Delsarte–Yudin bounds for 28 particles on the sphere S² with the inverse-cube repulsion 1/r³

N = 28 classical particles lie on the unit sphere in ℝ³, and r is the chord between two. The energy E sums 1/r³ over all 378 pairs, and E₀ is its minimum.

Bounds are rounded outwards (lower ones down, upper ones up). Gaps come from the printed bounds, and shares of the gap are rounded so that they add up.

With t = x·y = 1 − r²/2, a pair has f(t) = 1/(2 − 2t)^(3/2). The zonal polynomials of S² are P₁ = t, P₂ = (3t² − 1)/2, P₃ = (5t³ − 3t)/2, P₄ = (35t⁴ − 30t² + 3)/8, P₅ = (63t⁵ − 70t³ + 15t)/8, P₆ = (231t⁶ − 315t⁴ + 105t² − 5)/16, P₇ = (429t⁷ − 693t⁵ + 315t³ − 35t)/16, … By the addition theorem, each structure factor S_k = 1 + (1/14) Σ_pairs P_k(t) is a sum of squares. For h = Σ c_k P_k,
E = 392 c₀ − 14 h(1) + Σ_pairs (f − h) + 14 Σ_(k≥1) c_k S_k,
so E₀ ≥ 392 c₀ − 14 h(1) if h ≤ f and c₁, c₂, … ≥ 0.

Where should h touch f? The uniform moments are ⟨t^j⟩ = 0, 1/3, 0, 1/5, 0, 1/7, 0, 1/9, 0, … If S₁ to S_m vanished, a particle's 27 partners would have Σ t^j = 28⟨t^j⟩ − 1 = −1, 25/3, −1, 23/5, −1, 3, −1, 19/9, −1, … up to j = m. Rule m, the Gauss or Radau quadrature for these sums, puts w partners at each root t of a polynomial. As f's derivatives are nonnegative, its Hermite interpolant there is an h ≤ f. Each has c_k ≥ 0, and proves E₀ ≥ 14 Σ w f. The last column is the rule's own 1 + Σ w P_(m+1)(t), which no real configuration can make negative. All entries are calculated from the unrounded t and w.
m | polynomial | t (w) | f(t) | lower bound | S_(m+1)
1 | 27t + 1 | −1/27 (27) | 0.3348 | 126 | −12
2 | (t + 1)(39t − 11) | −1 (6.72), 11/39 (20.28) | 0.1250, 0.5812 | 176 | −13
3 | 36t² + 3t − 11 | −0.596 (13.39), 0.513 (13.61) | 0.1753, 1.039 | 230.9 | −8.6
4 | (t + 1)(55t² − 16t − 11) | −1 (2.96), −0.325 (13.66), 0.616 (10.38) | 0.1250, 0.2319, 1.484 | 265.2 | −8.6
5 | 95t³ + 15t² − 51t − 3 | −0.788 (7.31), −0.058 (11.77), 0.688 (7.91) | 0.1479, 0.3248, 2.033 | 293.9 | −5.8
6 | (t + 1)(70t³ − 15t² − 30t + 3) | −1 (1.62), −0.607 (8.53), 0.097 (10.23), 0.724 (6.62) | 0.1250, 0.1735, 0.4123, 2.442 | 309.0 | −4.9
7 | 105t⁴ + 35t³ − 75t² − 15t + 6 | −0.877 (4.31), −0.413 (8.21), 0.212 (8.66), 0.745 (5.82) | 0.1375, 0.2105, 0.5053, 2.743 | 317.26 | −2.0
8 | (t + 1)(63t⁴ + 7t³ − 42t² − 3t + 3) | −1 (0.84), −0.785 (4.93), −0.325 (7.63), 0.249 (7.99), 0.750 (5.61) | 0.1250, 0.1483, 0.2318, 0.5432, 2.825 | 318.99 | 2.1
At m = 9, 189t⁵ + 315t⁴ − 70t³ − 210t² − 15t + 15 has a root outside (−1, 1). Rule 8 has S₁₀ = 8.4, S₁₁ = −2.1, S₁₂ = −1.1, S₁₃ = 0.52, S₁₄ = 0.65.

For an explicit h of degree 7, round the nodes to −0.9, −0.9, −0.4, −0.4, 0.2, 0.2, 0.75, 0.75 (doubled where h is tangent). Calculated unrounded and shown to 4 decimals, f's divided differences are
order 0: 0.135, 0.135, 0.2134, 0.2134, 0.4941, 0.4941, 2.8284, 2.8284
order 1: 0.1066, 0.1569, 0.2287, 0.4678, 0.9264, 4.2442, 16.9706
order 2: 0.1006, 0.1436, 0.3985, 0.7644, 6.0323, 23.1388
order 3: 0.086, 0.2317, 0.6099, 4.5808, 31.1027
order 4: 0.1324, 0.3438, 3.4529, 23.0626
order 5: 0.1921, 1.8844, 17.0518
order 6: 1.0256, 9.1924
order 7: 4.9496
h = 0.135 + 0.1066(t + 0.9) + 0.1006(t + 0.9)² + 0.086(t + 0.9)²(t + 0.4) + 0.1324(t + 0.9)²(t + 0.4)² + 0.1921(t + 0.9)²(t + 0.4)²(t − 0.2) + 1.0256(t + 0.9)²(t + 0.4)²(t − 0.2)² + 4.9496(t + 0.9)²(t + 0.4)²(t − 0.2)²(t − 0.75)
= 0.3385 + 0.5965t + 1.0237t² − 0.1452t³ − 2.8184t⁴ + 1.2605t⁵ + 8.2025t⁶ + 4.9496t⁷
= 1.2879 + 2.6995 P₁ + 2.9779 P₂ + 2.602 P₃ + 1.9124 P₄ + 1.1754 P₅ + 0.5681 P₆ + 0.1846 P₇.
Here f − h = (t + 0.9)²(t + 0.4)²(t − 0.2)²(t − 0.75)² f⁽⁸⁾(ξ)/40320 ≥ 0, h(1) = 13.4078 and E₀ ≥ 317.1.

Rule 8 violates S₁₁ ≥ 0. Linear programs go further, with h ≤ f proved in interval arithmetic.
degree | k > 8 held at S_k ≈ 0 | nearest shells t (w) with w ≥ 0.01, uncertified | lower bound | next S_k ≤ −0.002 (k ≤ 26) | seconds
11 | 11 | −0.313 (7.44), 0.252 (7.91), 0.75 (5.6) | 319.07 | S₁₂ = −3.3 | 0.1
12 | 11, 12 | −0.24 (5.51), 0.262 (7.62), 0.751 (5.56) | 319.27 | S₁₃ = −3.0 | 0.1
13 | 11, 12, 13 | −0.07 (3), 0.279 (6.95), 0.752 (5.52) | 319.49 | S₁₄ = −2.5 | 0.1
14 | 11, 12, 13, 14 | 0.07 (3.37), 0.305 (5.64), 0.752 (5.48) | 319.66 | S₁₅ = −1.7 | 0.1
26 | 11, 12, 13, 14, 15, 22, 23, 24 | 0.136 (4.27), 0.331 (4.32), 0.753 (5.45) | 319.75 | – | 0.2

The best of 1000 numerical descents has, numerically, the point group T, 3 kinds of site (12 + 12 + 4) and the Delaunay coordinations 5 (×12), 6 (×16), with t from −0.977 to 0.788. Its verified energy gives 319.75 ≤ E₀ ≤ 321.91. Relative to the upper bound, the gap is 61% at degree 1, 45% at 2, 28% at 3, 18% at 4, 8.7% at 5, 4.0% at 6, 1.4% at 7, 0.91% at 8, 0.88% at 11, 0.82% at 12, 0.75% at 13, 0.70% at 14 and 0.67% at 26.

Of the remaining gap of 2.16, Σ (f − h) supplies 59.6% (all shares are uncertified, and from unrounded values). Here the trial's pairs are assigned to the relaxed optimum's nearest shell in t, for the first 7 of 10:
r | partners, relaxed | partners, trial | share of gap
0.703 | 5.45 | 5.57 | 55.9%
1.157 | 4.32 | 4.71 | 2.3%
1.314 | 4.27 | 2.57 | under 0.1%
1.376 | 0.062 | 1.71 | under 0.1%
1.619 | 5.68 | 5.14 | 0.6%
1.762 | 2.59 | 2.57 | 0.2%
1.869 | 0.59 | 0.86 | 0.1%
The S_k supply 40.4%, with 5.9% from those that the next table leaves out. Forbidding P_k at degree 26 adds the last column to the relative gap. A 0 means zero within the solvers' tolerance.
k | c_k | relaxed S_k | trial S_k | share of gap | loss
1 | 2.81 | 0 | 0 | 0% | 80%
2 | 3.12 | 0 | 0 | 0% | 56%
4 | 2.07 | 0 | 0.0054 | 7.3% | 23%
6 | 0.733 | 0 | 0.025 | 11.7% | 6.6%
7 | 0.310 | 0 | 0.0078 | 1.6% | 2.9%
8 | 0.0810 | 0 | 0.0027 | 0.1% | 0.34%
9 | 0 | 3.5 | 4.4 | 0% | 0
10 | 0 | 4.9 | 3.1 | 0% | 0
11 | 0.0220 | 0 | 0.48 | 6.8% | 0.11%
12 | 0.0337 | 0 | 0.32 | 7.0% | 0.11%

No slack term can exceed the gap, so a ground state has every r ≥ 0.48 (by interval bounds on the last f − h; the trial's least is 0.651) and S₁ ≤ 2.16/(14c₁) ≤ 0.055, or |Σx| ≤ 1.3.